27 free fermions in a polyomino of 16 squares

A B C · ·
D E F · G
H I J K L
M N O P ·

A to P are unit squares. Spinless fermions fill the lowest 27 levels λₙ of the continuum −∇² in their union, which has hard walls. Bound each level and the total energy. Which level is sin πx sin πy?

Bounds are rounded outwards (lower ones down, upper ones up). Gaps and percentages come from the printed bounds.

With area 16, the Li–Yau bound on the sum is 2π×27²/16 ≥ 286.2. Cutting the region into rectangles, and freeing each side that isn't entirely wall, lowers every level. A rectangle's levels are π² times the sum of (half-waves/length)² along x and y:

piece | size | hard on | levels/π²
ABCDEFHIJMNO | 3×4 | left, bottom, top | (1/6)² + (1/4)² = 13/144; (1/6)² + (1/2)² = 5/18; (1/2)² + (1/4)² = 5/16; (1/2)² + (1/2)² = 1/2; (1/6)² + (3/4)² = 85/144; (5/6)² + (1/4)² = 109/144; (1/2)² + (3/4)² = 13/16; (5/6)² + (1/2)² = 17/18; (1/6)² + 1 = 37/36; (1/2)² + 1 = 5/4; (5/6)² + (3/4)² = 181/144; (7/6)² + (1/4)² = 205/144; (1/6)² + (5/4)² = 229/144; (7/6)² + (1/2)² = 29/18; (5/6)² + 1 = 61/36; (1/2)² + (5/4)² = 29/16; (7/6)² + (3/4)² = 277/144; (5/6)² + (5/4)² = 325/144; (1/6)² + (3/2)² = 41/18; (3/2)² + (1/4)² = 37/16; too high: (7/6)² + 1 = 85/36
GL | 1×2 | right, bottom, top | (1/2)² + (1/2)² = 1/2; (1/2)² + 1 = 5/4; too high: (1/2)² + (3/2)² = 5/2
KP | 1×2 | bottom, top | 0 + (1/2)² = 1/4; 0 + 1 = 1; 1 + (1/2)² = 5/4; 1 + 1 = 2; 0 + (3/2)² = 9/4; too high: 1 + (3/2)² = 13/4

Hard partitions raise every level:

piece | size | levels/π²
ABCDEFHIJMNO | 3×4 | (1/3)² + (1/4)² = 25/144; (1/3)² + (1/2)² = 13/36; (2/3)² + (1/4)² = 73/144; (1/3)² + (3/4)² = 97/144; (2/3)² + (1/2)² = 25/36; (2/3)² + (3/4)² = 145/144; 1 + (1/4)² = 17/16; (1/3)² + 1 = 10/9; 1 + (1/2)² = 5/4; (2/3)² + 1 = 13/9; 1 + (3/4)² = 25/16; (1/3)² + (5/4)² = 241/144; (4/3)² + (1/4)² = 265/144; 1 + 1 = 2; (2/3)² + (5/4)² = 289/144; (4/3)² + (1/2)² = 73/36; (4/3)² + (3/4)² = 337/144; (1/3)² + (3/2)² = 85/36; 1 + (5/4)² = 41/16; (2/3)² + (3/2)² = 97/36; (4/3)² + 1 = 25/9; (5/3)² + (1/4)² = 409/144; (5/3)² + (1/2)² = 109/36; too high: (1/3)² + (7/4)² = 457/144
GL, KP | 1×2 | 1 + (1/2)² = 5/4; 1 + 1 = 2; too high: 1 + (3/2)² = 13/4

Crouzeix–Raviart levels μₙ on triangles of diameter at most h give 1/λₙ ≤ 1/μₙ + (0.1893h)² (Liu). This proves λ₃₀ ≥ 30.1, which lets the Lehmann–Goerisch method turn 29 piecewise polynomial Ritz functions into lower bounds. Level by level, there are four lower bounds and two upper ones:

n | ≥ cut | ≥ enclosing 5×4 box | ≥ Liu | ≥ Lehmann | ≤ Ritz | ≤ partitioned
1 | 0.89 | 1.01 | 1.57 | 1.57622 | 1.57623 | 1.72
2 | 2.46 | 2.19 | 3.22 | 3.22891 | 3.22892 | 3.57
3 | 2.74 | 2.86 | 4.15 | 4.16759 | 4.16761 | 5.01
4 | 3.08 | 4.04 | 5.65 | 5.67714 | 5.67715 | 6.65
5 | 4.93 | 4.16 | 6.57 | 6.59818 | 6.59819 | 6.86
6 | 4.93 | 5.94 | 7.29 | 7.32632 | 7.32634 | 9.94
7 | 5.82 | 6.02 | 9.16 | 9.22326 | 9.22329 | 10.49
8 | 7.47 | 6.93 | 9.60 | 9.67039 | 9.67042 | 10.97
9 | 8.01 | 7.13 | 10.61 | 10.66423 | 10.66425 | 12.34
10 | 9.32 | 8.78 | 10.85 | 10.91072 | 10.91073 | 12.34
11 | 9.86 | 9.10 | 12.19 | 12.26343 | 12.26345 | 12.34
12 | 10.14 | 10.26 | 12.52 | 12.59189 | 12.59190 | 14.26
13 | 12.33 | 10.48 | 14.42 | 14.50297 | 14.50299 | 15.43
14 | 12.33 | 11.44 | 15.61 | 15.70791 | 15.70793 | 16.52
15 | 12.33 | 11.86 | 15.82 | 15.95183 | 15.95187 | 18.17
16 | 12.40 | 12.33 | 16.38 | 16.51193 | 16.51195 | 19.74
17 | 14.05 | 13.42 | 17.93 | 18.07249 | 18.07251 | 19.74
18 | 15.69 | 14.82 | 19.00 | 19.16256 | 19.16259 | 19.74
19 | 15.90 | 15.42 | 19.44 | 19.60560 | 19.60566 | 19.81
20 | 16.72 | 15.81 | 19.60 | 19.73920 | 19.73921 | 20.02
21 | 17.88 | 16.18 | 21.93 | 22.13938 | 22.13949 | 23.10
22 | 18.98 | 16.67 | 22.65 | 22.87098 | 22.87111 | 23.31
23 | 19.73 | 17.00 | 22.81 | 23.07627 | 23.07636 | 25.30
24 | 22.20 | 18.97 | 23.74 | 24.00333 | 24.00357 | 26.60
25 | 22.27 | 19.73 | 25.65 | 25.91328 | 25.91378 | 27.42
26 | 22.48 | 19.76 | 25.80 | 26.05680 | 26.05747 | 28.04
27 | 22.82 | 19.96 | 26.91 | 27.21929 | 27.22016 | 29.89

Below, bracketing sums the cut and partitioned columns, and the finer Liu row and the last row sum theirs. The other rows are separate runs. Rows with a polynomial degree use Lehmann–Goerisch and Ritz, on meshes that are plain or graded towards the re-entrant corners. Liu's totals are compared with the last upper bound.

method | size | total ≥ | total ≤ | gap/upper | time
bracketing | 3 and 3 pieces | 327 | 440 | 26% | –
Liu, h = 0.35 | 728 edges | 359.9 | – | 11% | 0.2 s
Liu, h = 0.088 | 12128 edges | 401.0 | – | 0.85% | 3.3 s
degree 2 | 217 functions | no bound, as Ritz value 29 is 30.37 | 419.1 | – | 30 ms
degree 3 | 517 functions | 400.9 | 405.3 | 1.1% | 0.1 s
degree 3, graded | 823 functions | 402.0 | 405.0 | 0.74% | 0.2 s
degree 5, graded | 3241 functions | 404.4321 | 404.4352 | 0.00077% | 0.6 s

The function sin πx sin πy vanishes on every grid line, so 2π² = 19.739… is an exact level. Only the enclosure of λ₂₀ contains it, so it is that level, and simple. It has 16 nodal domains, where Courant's theorem allows 20.